The hyperfine ground state of a colour centre with 4 nuclei

A spin 3/2, S₁, has H = Σ A S₁·I (model values, MHz) with 2 × ¹³C (I = 1/2, A = 15), 1 × ¹³C (I = 1/2, A = 2) and 1 × ¹⁵N (I = 1/2, A = −50). Bound the lowest energy E₀.

Bounds are rounded outwards (lower ones down, upper ones up), term by term in the sums for δ. Errors come from the printed bounds.

E₀ is at least the sum of the minima of H's parts, and for spins a ≤ b a dot product lies between −a(b+1) and ab. Nucleus by nucleus, E₀ ≥ −2×15×(1/2)×(3/2 + 1) − 2×(1/2)×(3/2 + 1) − 50×(3/2)×(1/2) = −77.5.

Call the groups' total spins S₂ to S₄. A star of bonds has no sign problem, so by Perron–Frobenius the ground state has each at its largest size, K = 2×1/2 = 1 for S₂, 1/2 for S₃ and 1/2 for S₄. Lieb–Mattis gives its total spin, S = |1 + 1/2 − 1/2 − 3/2| = 1/2. The collinear state gives E₀ ≤ −(3/2)×(15×1 + 2×1/2 + 50×1/2) = −61.5, and group by group E₀ ≥ −15×1×(3/2 + 1) − 2×(1/2)×(3/2 + 1) − 50×(3/2)×(1/2) = −77.5.

Slice the couplings into nested layers, each with one coupling to a sum of spins S(…):
  13 S₁·S₂ ≥ −13×1×(3/2 + 1) = −32.5
  2 S₁·S(2,3) ≥ −2×(3/2)×(3/2 + 1) = −7.5
  −50 S₁·S₄ ≥ −50×(3/2)×(1/2) = −37.5
So E₀ ≥ −77.5.

The negative couplings give at least −37.5, and the positive ones can be treated another way. Split S₁ into 3 spins 1/2, and minimize each alone. For spin 1/2 and A > 0 the ground state has every group up and the central spin down, mixed with single flip-flops. Its energy is −ΣAK/2 − δ, where the secular equation reads δ = Σ A²K/(2ΣAK + 2δ − A). Here 2ΣAK = 32 and A²K = 15²×1 = 225, 2²×1/2 = 2. The right side falls with δ, so upper and lower bounds alternate, starting from half the largest A:
  δ ≤ 7.5 gives δ ≥ 225/32 + 2/45 ≥ 7.031 + 0.044 = 7.075
  δ ≥ 7.075 gives δ ≤ 225/31.15 + 2/44.15 ≤ 7.224 + 0.046 = 7.27
  δ ≤ 7.27 gives δ ≥ 225/31.54 + 2/44.54 ≥ 7.1337 + 0.0449 = 7.1786
  δ ≥ 7.1786 gives δ ≤ 225/31.3572 + 2/44.3572 ≤ 7.1754 + 0.0451 = 7.2205
So E₀ ≥ −37.5 − 3×(32/4 + 7.2205) = −83.1615. That does not improve on the layers.

From above, couple spins of sizes a and b to c (a ⊗ b → c), step by step. In a coupled state Sᵢ acts as gᵢS(X) (projection theorem), with g = 1 at first. Joining X to Y adds the energy G times the product S(X)·S(Y), where G = Σ A gᵢgⱼ over the bonds between them:
  Align S(1,4) to 2: g = 1/4 for spin 1/2 and 3/4 for spin 3/2, inner bonds −50×0.75 = −37.5.
  Align S(2,3) to 3/2: g = 1/3 for spin 1/2 and 2/3 for spin 1.
  S(1,4) with S(2,3), 2 ⊗ 3/2 → 1/2: product (0.75 − 6 − 3.75)/2 = −4.5, G = 15×(2/3)×(3/4) + 2×(1/3)×(3/4) = 8, energy −36.
So E₀ ≤ −37.5 − 36 = −73.5, with S = 1/2.

Diagonalizing 11 states certifies −74.034 ≤ E₀ ≤ −74.033 MHz. Measured from the upper end, and relative to the 12.533 that it gains below the collinear state, the errors are 28% for nuclei, 28% for groups, 28% for layers, 73% for δ and 4.3% for the coupled state. At total Sᶻ = 1/2, ⟨Sᶻ⟩ ≈ 0.718 for S₁, −0.330 for S₂, −0.167 for S₃ and 0.278 for S₄, which add up to it apart from rounding.